Foreseeing from small pieces where a 2-RDM bound needs help: 10 electrons in 8 orbitals of formyl chloride with its C–Cl bond stretched to 2.85 Å

Formyl chloride (CHClO, SMILES O=CCl), with its C–Cl bond stretched from 1.74 to 2.85 Å. It lies in the xy plane. Bond lengths in Å: O–C 1.18. We keep 10 electrons in 8 localized RHF/6-31G orbitals, and freeze the other 22. Filled in the mean field: 1 = σ(O–C), 2 = σ(C–Cl), 3 = πz(O–C), 4 = pz(Cl), 5 = p(Cl). Empty: 6 = πz*(O–C), 7 = σ*(O–C–Cl), 8 = σ*(O–C).

H = Σ h_pq E_pq + ½ Σ (pq|rs)(E_pq E_rs − δ_qr E_ps), where E_pq = a_p†a_q + b_p†b_q, and a and b annihilate up and down electrons. Our bounds are for this finite model, defined by these rounded integrals, with h_pq = h_qp, (pq|rs) = (qp|rs) = (rs|pq) and all others zero. Repulsion integrals under 8 were replaced by their mean field. All energies are in millihartree.
h11 = −4733, h22 = −3267, h33 = −3568, h44 = −3185, h55 = −3187, h66 = −3164, h77 = −3311, h88 = −2955, h12 = 55, h17 = 12, h18 = −178, h27 = −17, h28 = 56, h34 = −6, h36 = −110, h46 = 12, h58 = 10, h78 = 95
(11|11) = 917, (11|22) = 245, (11|33) = 649, (11|44) = 159, (11|55) = 159, (11|66) = 581, (11|77) = 493, (11|88) = 762, (22|22) = 410, (22|33) = 222, (22|44) = 389, (22|55) = 389, (22|66) = 256, (22|77) = 328, (22|88) = 253, (33|33) = 605, (33|44) = 153, (33|55) = 153, (33|66) = 530, (33|77) = 418, (33|88) = 584, (44|44) = 516, (44|55) = 460, (44|66) = 169, (44|77) = 249, (44|88) = 164, (55|55) = 517, (55|66) = 169, (55|77) = 249, (55|88) = 165, (66|66) = 561, (66|77) = 454, (66|88) = 563, (77|77) = 469, (77|88) = 486, (88|88) = 694
(13|13) = 78, (16|16) = 28, (17|17) = 22, (18|18) = 171, (24|24) = 22, (25|25) = 22, (27|27) = 105, (28|28) = 8, (36|36) = 163, (37|37) = 12, (38|38) = 33, (45|45) = 28, (67|67) = 21, (68|68) = 43, (78|78) = 37
(11|12) = −23, (11|17) = −12, (11|18) = 101, (11|27) = 133, (11|28) = −30, (11|36) = 73, (11|46) = −15, (11|58) = 8, (22|18) = −24, (22|27) = −51, (22|36) = −35, (22|78) = −9, (33|12) = −13, (33|18) = 88, (33|27) = 105, (33|28) = −22, (33|36) = 108, (33|46) = −14, (44|18) = −10, (44|27) = −106, (44|28) = 9, (44|36) = −17, (44|46) = 18, (44|58) = −8, (44|78) = −8, (55|18) = −10, (55|27) = −106, (55|28) = 9, (55|36) = −16, (55|46) = 15, (55|58) = −9, (55|78) = −8, (66|27) = 123, (66|28) = −14, (66|36) = −10, (66|46) = −15, (77|18) = −19, (77|27) = 88, (77|28) = −10, (77|36) = −25, (88|12) = −15, (88|17) = −8, (88|18) = 60, (88|27) = 132, (88|28) = −24, (88|36) = 40, (88|46) = −15
(12|17) = 8, (12|18) = −12, (12|36) = −9, (13|16) = 8, (13|38) = 11, (13|68) = 50, (16|38) = 29, (17|78) = −9, (18|27) = −15, (18|28) = −10, (18|36) = 127, (18|78) = −8, (24|47) = −12, (25|57) = −12, (26|67) = 11, (27|28) = −9, (27|36) = −17, (27|46) = −10, (28|36) = −10, (28|78) = 15, (36|78) = −10

We want to raise a lower bound on the energy E of the lowest singlet. In a large molecule, trying every condition would be too slow. Can small pieces of it, as in the method of increments, tell us which to add? The variational 2-RDM (two-electron reduced density matrix) lower bound, or bootstrap, is a semidefinite program. Its unknowns are the one- and two-body moments (expectation values), and it minimizes ⟨H⟩ under conditions that the true state meets. The moments that it finds, the minimizer, need not be those of any state. They can be taken real, and averaged over spin rotations and the changes of orbitals' signs that leave H unchanged. We start with the sum rules ⟨N⟩ = 10, ⟨E_pq N⟩ = 10⟨E_pq⟩ and ⟨S²⟩ = 0, and with ⟨O†O⟩ ≥ 0 for every O that removes two electrons (the P condition), adds two (Q) or moves one (G). At each step we try several further conditions, and keep the cheapest that gains at least half as much as the best.

For orbital 1, say, n1 = E11, m1 = 2 − n1, S1 is its spin, and z1, s1 and d1 project on zero, single and double occupation. A configuration lists the number of electrons in each orbital. The upper bound comes from a trial state, here the lowest singlet eigenvector, at −21383.244. Its main configurations, with their weights rounded down, are 22222000 91.0%, 20222020 3.2%, 22022200 2.8%, 21222010 0.98%, 12122101 0.72%, 22122100 0.31%. Numbers are computed in floating point unless they are called proved. Proved bounds are rounded outwards. Unproved energies and gains can be off by 1 in their last digit, as we round them so that they add up. Working uses the printed numbers, an expectation value given without working uses the unrounded moments, and a 0 may be a small number rounded.

We group each empty orbital with the filled one with which it has the largest exchange integral (pq|pq), which gives {1,8}, {2,7}, {3,6}, {4} and {5}. A piece is a few of these groups, with the other orbitals frozen at their mean-field occupations. P, Q and G are exact for two electrons or two holes, so the error starts with pairs of groups. We compare them with the lowest singlet of each such piece that has two to four empty orbitals.
piece | filled orbitals | largest integral that excites both | gap
{1,2,7,8} | σ(O–C) and σ(C–Cl) | (18|27) = −15 | 0.302
{1,3,6,8} | σ(O–C) and πz(O–C) | (18|36) = 127 | 1.214
{2,3,6,7} | σ(C–Cl) and πz(O–C) | (27|36) = −17 | 0.781
If these errors simply added, the whole bound's would be 2.297.

Step 1. P, Q and G give −21386.873, which leaves a gap of 3.629. We show a few of the moments, rounded, in units of 10⁻⁴. We mostly pick ones that differ a lot from the trial state's, or that a test below depends on.
moment | meaning | trial state | minimizer
z1 | σ(O–C) empty | 25 | 40
m2n6 | holes in σ(C–Cl) times electrons in πz*(O–C) | 70 | 417
n6n7 | electrons in πz*(O–C) times electrons in σ*(O–C–Cl) | 67 | 417
S1·S3 | spin correlation of σ(O–C) and πz(O–C) | −31 | −39
S1·S6 | spin correlation of σ(O–C) and πz*(O–C) | 18 | 27
E81² | a pair from σ(O–C) to σ*(O–C) | −959 | −1061
E61E83 | electrons from σ(O–C) to πz*(O–C) and from πz(O–C) to σ*(O–C) | 171 | 32
Against the trial state, the minimizer changes the terms of H that move no electrons by +4.85. Among the others, it saves most on moving two electrons from σ(O–C) and πz(O–C) to πz*(O–C) and σ*(O–C) (−2.75), then a pair from σ(O–C) to σ*(O–C) (−1.73), then an electron from σ(C–Cl) to σ*(O–C–Cl) (−1.07).
With K = n6 + n7 + n8 electrons excited, ⟨K(K − 1)⟩/⟨K⟩ would be 1 for double excitations alone. It is 1.01 in the trial state and 1.56 in the minimizer, whose excitations come in larger bunches.

To find the numbered tests, we scan thousands of simple inequalities at the minimizer, and pick a few that it breaks, favouring short ones with a large estimated gain.

(1) The spin of σ(O–C) can't pair fully with πz(O–C) and σ*(O–C) at once. They have spin j ≤ 1, and its product with a spin ½ is at least −(j + 1)/2. So S1·(S3 + S8) ≥ −s1.
⟨s1 + S1·S3 + S1·S8⟩ = 67 + (−39) + (−47) = −19, which is impossible. The trial state gives 2.1.

(2) The spin of πz*(O–C) can couple to σ(O–C) only while that holds one electron, and S1·S6 is −¾ in a singlet and ¼ in a triplet. So S1·S6 ≤ ¼ s1.
⟨¼ s1 − S1·S6⟩ = ¼(67) − 27 = −10.25, which is impossible. The trial state gives 1.8.

Erdahl's T1 condition is ⟨O†O + OO†⟩ ≥ 0 for any sum O of products of three annihilators. The three-body terms cancel. T2 is like T1, but for products of a creator followed by two annihilators. Braces limit O to some orbitals. Doublet or quartet limits O to that spin. We can ask that a few orbitals have a positive reduced density matrix, with only the electron numbers and spins that the other orbitals can complete. Its higher moments are new unknowns, shared with any other condition on those orbitals.
A condition's cost is its number of Lagrange multipliers: one for an equation or inequality, and r(r + 1)/2 for each spin block with r rows, which makes 6304 for P, Q and G. Its gain is the rise in the bound when we add it and solve again. Its gain in its piece is defined in the same way, for the piece made of its own orbitals, with the conditions kept so far that lie there.
condition | cost | gain in its piece | gain
T1 on {1,3,6,8} | 220 | 0.917 | 0.662
quartet T2 on {1,2,7,8} | 300 | 0.283 | 0.437
quartet T2 on {1,3,6,8} | 300 | 0.917 | 0.807
quartet T2 on {2,3,6,7} | 300 | 0.628 | 0.174
density matrix of {1,2,7,8} | 902 | 0.302 | 0.955
density matrix of {2,3,6,7} | 902 | 0.781 | 0.387
We keep T1 on {1,3,6,8}, and the gap falls to 2.967.

Step 2.
moment | meaning | trial state | minimizer
z1 | σ(O–C) empty | 25 | 33
m1n7 | holes in σ(O–C) times electrons in σ*(O–C–Cl) | 14 | 221
m2n6 | holes in σ(C–Cl) times electrons in πz*(O–C) | 70 | 454
n6n7 | electrons in πz*(O–C) times electrons in σ*(O–C–Cl) | 67 | 451
E61E83 | electrons from σ(O–C) to πz*(O–C) and from πz(O–C) to σ*(O–C) | 171 | 104
⟨K(K − 1)⟩/⟨K⟩ is 1.53, against 1.01 in the trial state.

The negative eigenvalues of the whole T1 matrix, over spin orbitals, add up to −1029 in those units, with most weight on products of the orbitals 236 (19%), 178 (18%), 267 (10%) and 138 (6%). Those of T2 add up to −4752, led by 2†17 (5%), 2†18 (5%), 7†36 (4%) and 7†27 (4%).

(3) An odd number of electrons in σ(O–C), σ*(O–C–Cl) and σ*(O–C) leaves a net spin. With Y = m1 − n7 − n8 + 1 and T = S1 + S7 + S8, Y + 2Tz is odd, so its square is at least 1, and averaging over rotations gives 3Y² + 4T² ≥ 3.
⟨Y²⟩ = ⟨1 + 3 m1 − n7 − n8 + 2 z1 + 2 d7 + 2 d8 − 2 m1n7 − 2 m1n8 + 2 n7n8⟩ = 10000 + 3(140) − 868 − 152 + 2(33) + 2(371) + 2(32) − 2(221) − 2(194) + 2(92) = 9626
⟨T²⟩ = ⟨¾ s1 + ¾ s7 + ¾ s8 + 2 S1·S7 + 2 S1·S8 + 2 S7·S8⟩ = ¾(75) + ¾(127) + ¾(87) + 2(4) + 2(−48) + 2(−6) ≈ 117
⟨3Y² + 4T² − 3⟩ = 3(9626) + 4(117) − 30000 = −654, which is impossible. The trial state gives 120.

(4) W = 3 S1·S8 − 5 S1·S6 vanishes unless σ(O–C) has an unpaired electron. If only orbital 8 has one too, W ≥ −9/4, and if only 6 has, W ≥ −5/4. If both have, W is −½ in the quartet and −3 or 4 in the doublets. So W ≥ −3 s1.
⟨3 s1 + 3 S1·S8 − 5 S1·S6⟩ = 3(75) + 3(−48) − 5(22) = −29, which is impossible. The trial state gives 7.9.

T2′ extends T2 by letting each of its two squares add its own single annihilators, on any of the same orbitals, to O.
condition | cost | gain in its piece | gain
T1 on {2,3,6,7} | 220 | 0.628 | 0.163
quartet T2 on {1,2,7,8} | 300 | 0.283 | 0.420
quartet T2 on {1,3,6,8} | 300 | 0.000 | 0.277
quartet T2 on {2,3,6,7} | 300 | 0.628 | 0.176
density matrix of {1,2,7,8} | 902 | 0.302 | 0.716
T1 on {1,2,3,6,7,8} | 2695 | 1.645 | 1.460
T2′ on {1,3,6,8} | 2928 | 0.296 | 0.342
We keep T1 on {1,2,3,6,7,8}, and the gap falls to 1.507.

Step 3.
moment | meaning | trial state | minimizer
z1 | σ(O–C) empty | 25 | 28
m2m3 | holes in σ(C–Cl) times holes in πz(O–C) | 62 | 224
m3n7 | holes in πz(O–C) times electrons in σ*(O–C–Cl) | 63 | 234
S1·S3 | spin correlation of σ(O–C) and πz(O–C) | −31 | −36
E61E83 | electrons from σ(O–C) to πz*(O–C) and from πz(O–C) to σ*(O–C) | 171 | 122
⟨K(K − 1)⟩/⟨K⟩ is 1.30, against 1.01 in the trial state.

(5) W = 8 S1·S8 + 5 S1·S3 vanishes unless σ(O–C) has an unpaired electron. If only orbital 8 has one too, W ≥ −6, and if only 3 has, W ≥ −15/4. If both have, W is 13/4 in the quartet and −27/4 or ¼ in the doublets. So W ≥ −(27/4) s1.
⟨(27/4) s1 + 8 S1·S8 + 5 S1·S3⟩ = (27/4)(74) + 8(−47) + 5(−36) = −56.5, which is impossible. The trial state gives 9.7.

From here on, if no candidate gains much, we also try T2′ on one or two pieces of three groups, which we pick by an estimate on the whole molecule.
condition | cost | gain in its piece | gain
quartet T2 on {1,3,6,8} | 300 | 0.000 | 0.276
T1 on {1,3,5,6,8} | 875 | 0.008 | 0.000
T1 on {2,3,5,6,7} | 875 | 0.625 | 0.000
density matrix of {1,2,7,8} | 902 | 0.302 | 0.139
density matrix of {2,3,6,7} | 902 | 0.781 | 0.122
T2′ on {1,2,7,8} | 2928 | 0.302 | 0.030
We keep quartet T2 on {1,3,6,8}, and the gap falls to 1.231.

Step 4.
moment | meaning | trial state | minimizer
m2n6 | holes in σ(C–Cl) times electrons in πz*(O–C) | 70 | 270
m3n7 | holes in πz(O–C) times electrons in σ*(O–C–Cl) | 63 | 264
n6n7 | electrons in πz*(O–C) times electrons in σ*(O–C–Cl) | 67 | 271
E63² | a pair from πz(O–C) to πz*(O–C) | −3400 | −3448
E81E63 | electrons from σ(O–C) to σ*(O–C) and from πz(O–C) to πz*(O–C) | −1556 | −1596
Against the trial state, the minimizer changes the terms of H that move no electrons by +2.60. Among the others, it saves most on moving two electrons from σ(O–C) and πz(O–C) to πz*(O–C) and σ*(O–C) (−1.02), then a pair from πz(O–C) to πz*(O–C) (−0.77), then an electron from σ(C–Cl) to σ*(O–C–Cl) (−0.71).
⟨K(K − 1)⟩/⟨K⟩ is 1.33, against 1.01 in the trial state.

The negative eigenvalues of T1 add up to −51, led by 468 (17%), 267 (10%), 368 (9%) and 138 (6%). Those of T2 add up to −714, led by 7†27 (7%), 2†27 (6%), 6†36 (6%) and 3†36 (5%).

condition | cost | gain in its piece | gain
T1 on {1,2,5,7,8} | 875 | 0.281 | 0.000
density matrix of {1,2,7,8} | 902 | 0.302 | 0.059
density matrix of {1,3,6,8} | 902 | 0.297 | 0.061
density matrix of {2,3,6,7} | 902 | 0.781 | 0.088
T2′ on {1,3,4,6,8} | 10455 | 0.312 | 0.060
T2′ on {1,3,5,6,8} | 10455 | 0.306 | 0.025
T2′ on {2,3,4,6,7} | 10455 | 0.631 | 0.086
T2′ on {1,2,3,6,7,8} | 30201 | 0.886 | 0.963
We keep T2′ on {1,2,3,6,7,8}, and the gap falls to 0.268.

At two of the four steps, a condition with the largest gain in its piece also gained most in the whole. These four additions cost 33416. Leaving out each addition in turn would lose 0.000, 0.000, 0.000 and 0.963. So T1 on {1,2,3,6,7,8}, for one, could now be dropped. For comparison, P, Q and G would leave 1.328 with all of T1 at a cost of 15792, or 0.099 with all of T2′ at a cost of 164856.

For the conditions that we kept, the Lagrange multipliers write H as a constant plus terms with nonnegative expectation values (a sum-of-squares certificate, too long to print). Rounding them and the trial state, checking in exact arithmetic and rounding the result outwards proves −21383.513 ≤ E ≤ −21383.243.
Evaluating the certificate in the trial state shows where the remaining gap is, rounded so as to add up: 0.008 in P, 0.078 in Q, 0.042 in G, 0.001 in T1 on {1,2,3,6,7,8} and 0.139 in T2′ on {1,2,3,6,7,8}. The other conditions have under 0.001 each.